A moment bootstrap for the Hubbard model with exchange on the square lattice of columnar dimers at n = 1

Spin-½ electrons move on an infinite two-dimensional lattice with sites A and B in each cell. Each cell's bonds, with the far end's cell offset in brackets, are of three types:
  α (dimers): A–B, with t = 1, J = −1
  β (between dimers): B–A(1,0), with t = 0.7, J = −0.49
  γ (between dimers): A–A(0,1), B–B(0,1), with t = 0.7, J = −0.49
Each site has four bonds.

  H = Σ_bonds [−t T_ij + J S_i·S_j] + Σ_sites (U/2) q_i²,

with T_ij = Σ_σ (c†_iσ c_jσ + h.c.), q_i = n_i − 1 and S_i the spin at i. Here U = 4. There is n = 1 electron per site, and e is the ground-state energy per site. Which families of operators raise the lower bound on e most?

Bounds on e are rounded outwards (lower ones down, upper ones up). Gaps and percentages come from the rounded bounds.

For any operators O_a, the matrix ⟨O_a† O_b⟩ is positive semidefinite. The expectation values (moments) of a ground state averaged over the symmetries of H, particle–hole included, obey this. So the least energy of all symmetric moments that do, and that have the given density, is a lower bound, which a sum of squares certifies. Sites are named by position, so B10 is site B of cell (1,0). The equation of motion
  [c↑(A11), H] = −0.7 [c↑(B01) + c↑(A10) + c↑(A12)] + 4(n↓(A11) − ½) c↑(A11) − c↑(B11) − 0.245([S(B01) + S(A10) + S(A12)]·σ c(A11))↑ − 0.5(S(B11)·σ c(A11))↑
suggests which O to try, with σ the Pauli matrices.

Positive density matrices on single bonds, kept throughout, give e ≥ −1.6831. At that optimum the amplitudes g = ⟨c†_i↑ c_j↑⟩ around a site have Σg² = 4 × 0.4927² ≈ 0.971, above Pauli's limit ⟨n↑⟩(1 − ⟨n↑⟩) = 0.500 × 0.500 ≈ 0.250. Operators are taken from windows: those of radius 0 to 2, counted in bonds, around the sites A00 B00 A01 hold 3, 10 and 21 sites. Taking as O every c_i and c†_i in the largest window gives −0.9116. That optimum has Σg² = 0.206² + 0.213² + 2 × 0.217² ≈ 0.182. The site is empty, spin up, spin down or doubly occupied with probabilities 0.0775, 0.4225, 0.4225 and 0.0775, for which Cauchy–Schwarz allows 0.4225(√0.0775 + √0.0775)² ≈ 0.131, so no state has these moments. Adding b_iσ = (2n_i,−σ − 1)c_iσ gives −0.7678. With windows of radius 0, 1 and 2 this bound is −1.3299, −0.7906 and −0.7678.

Upper bounds come from trial states. Uncorrelated sites, filled at random so as to minimize just the on-site terms, have energy 0. A Hartree–Fock state (local spins up to 0.40, a net spin of 0.36 per site) gives e ≤ −0.3703. Separate strips holding 7/8 of the bonds, in matrix-product states of bond dimension 50, give e ≤ −0.3329. A gap is the distance from a lower bound to −0.3703, relative to the energy 0.3703 gained over the uncorrelated sites.

Each round now tries every remaining family and keeps the best. One-site operators fill the window of radius 2, and the others that of radius 1, which has 12 bonds. Here a pair i, j is a bond; l is two bonds from i. Adjoints and all spin components are included. The 4-site ρ is the density matrix of the sites A00 B00 B01 A10. A ground state also has ⟨[H, O]⟩ = 0, which is tried for number-conserving O of low degree whose equation needs no new moments. Trials above a size limit were skipped. Each entry is the rise of the rounded lower bound, in percent of the distance 0.3975 from −0.7678 to the upper bound, and 0 stands for anything under 0.05.
family | new moments at first | round 1 | round 2 | round 3 | round 4 | round 5
{n_i, n_i², S_i, c†_i c_j} | 237 | 30.1 | 0 | 0 | 0.2 | 0
{c_i c_i, c_i c_j} | 85 | 30.1 | 0 | 0 | 0 | 0
q_i c_j | 134 | 22.4 | 2.2 | 2.2 | kept | kept
S_i c_j | 172 | 45.8 | kept | kept | kept | kept
c†_i c_j c_j | 131 | 23.2 | 2.4 | 1.9 | 3.2 | kept
S_i S_j | 71 | 0 | 0 | 0 | 0 | 0
{c†_i b_j, b†_i b_j} | 411 | 1.1 | 0 | 0 | 0 | not tried
q_i b_j | 134 | 10.9 | 0.5 | 0.7 | 1.7 | not tried
c†_i c_l | 196 | 0 | 0 | 0 | 0 | 0
S_i c_l | 321 | 4.2 | 4.8 | kept | kept | kept
4-site ρ | 456 | 22.3 | 2.2 | 0.8 | 1.6 | not tried
⟨[H, O]⟩ = 0 | 0 | no equations | 0.1 | 0 | 0 | 0.2
Once q_i c_j is in, the gain from q_i b_j grows from 0.7% to 1.7%. Most of what {n_i, n_i², S_i, c†_i c_j} offered in round 1 is also supplied by S_i c_j. Most of what {c_i c_i, c_i c_j} offered in round 1 is also supplied by S_i c_j.

In the ladder each row adds to those above it. The last columns are some uncertified means at one optimum. Sums and limits use their unrounded values.
added | moments | largest matrix | seconds for this solve alone | lower bound | gap | q_i² | T_ij on α | T_ij on β | T_ij on γ | S_i·S_j on γ | Σg² | its Cauchy–Schwarz limit
bonds only | 19 | 4 | <0.1 | −1.6831 | 355% | 0.415 | 1.971 | 1.971 | 1.971 | −0.439 | 0.971 | 0.243
c_i | 33 | 21 | <0.1 | −0.9116 | 146% | 0.155 | 0.824 | 0.850 | 0.870 | −0.094 | 0.182 | 0.131
b_i | 69 | 42 | <0.1 | −0.7678 | 107% | 0.183 | 0.735 | 0.698 | 0.690 | 0.042 | 0.124 | 0.150
S_i c_j | 241 | 66 | <0.1 | −0.5859 | 58% | 0.234 | 0.702 | 0.678 | 0.637 | 0.026 | 0.110 | 0.179
S_i c_l | 685 | 100 | 0.5 | −0.5669 | 53% | 0.225 | 0.679 | 0.660 | 0.610 | 0.022 | 0.103 | 0.174
q_i c_j | 967 | 124 | 1 | −0.5580 | 51% | 0.230 | 0.680 | 0.681 | 0.629 | 0.004 | 0.107 | 0.177
c†_i c_j c_j | 1312 | 148 | 1 | −0.5451 | 47% | 0.236 | 0.683 | 0.687 | 0.638 | −0.005 | 0.109 | 0.180
⟨[H, O]⟩ = 0 | 1312 | 148 | 2 | −0.5444 | 47% | 0.244 | 0.694 | 0.694 | 0.646 | −0.004 | 0.112 | 0.184
A spin with four neighbours has Σ_j S_i·S_j ≥ −1.5. In the row 'bonds only', a site holds a spin with probability 0.586, which allows −0.879, yet the sum is −1.756. The later rows respect this to 0.01.

From the bound −0.5444 after round 5, leaving out c_i costs 0.1675; b_i costs 0.1598; S_i c_j costs 0.0915; S_i c_l costs 0.0141; q_i c_j costs 0.0137; c†_i c_j c_j costs 0.0135; ⟨[H, O]⟩ = 0 costs 0.0007.

The gap 0.1741 of the best bound splits among the terms of H by the difference of their uncertified means:
term | coefficient per site | mean in the bound | in the best trial state | part of the gap
q_i² | 2 | 0.2437 | 0.1795 | −0.128
T_ij on α bonds | −0.5 | 0.6939 | 0.4695 | 0.112
S_i·S_j on α bonds | −0.5 | −0.0035 | 0.0748 | −0.039
T_ij on β bonds | −0.35 | 0.6940 | 0.3577 | 0.118
S_i·S_j on β bonds | −0.245 | −0.0267 | 0.0818 | −0.027
T_ij on γ bonds | −0.7 | 0.6460 | 0.3897 | 0.179
S_i·S_j on γ bonds | −0.49 | −0.0041 | 0.0797 | −0.041

Result: −0.5444 ≤ e ≤ −0.3703, a gap of 47%.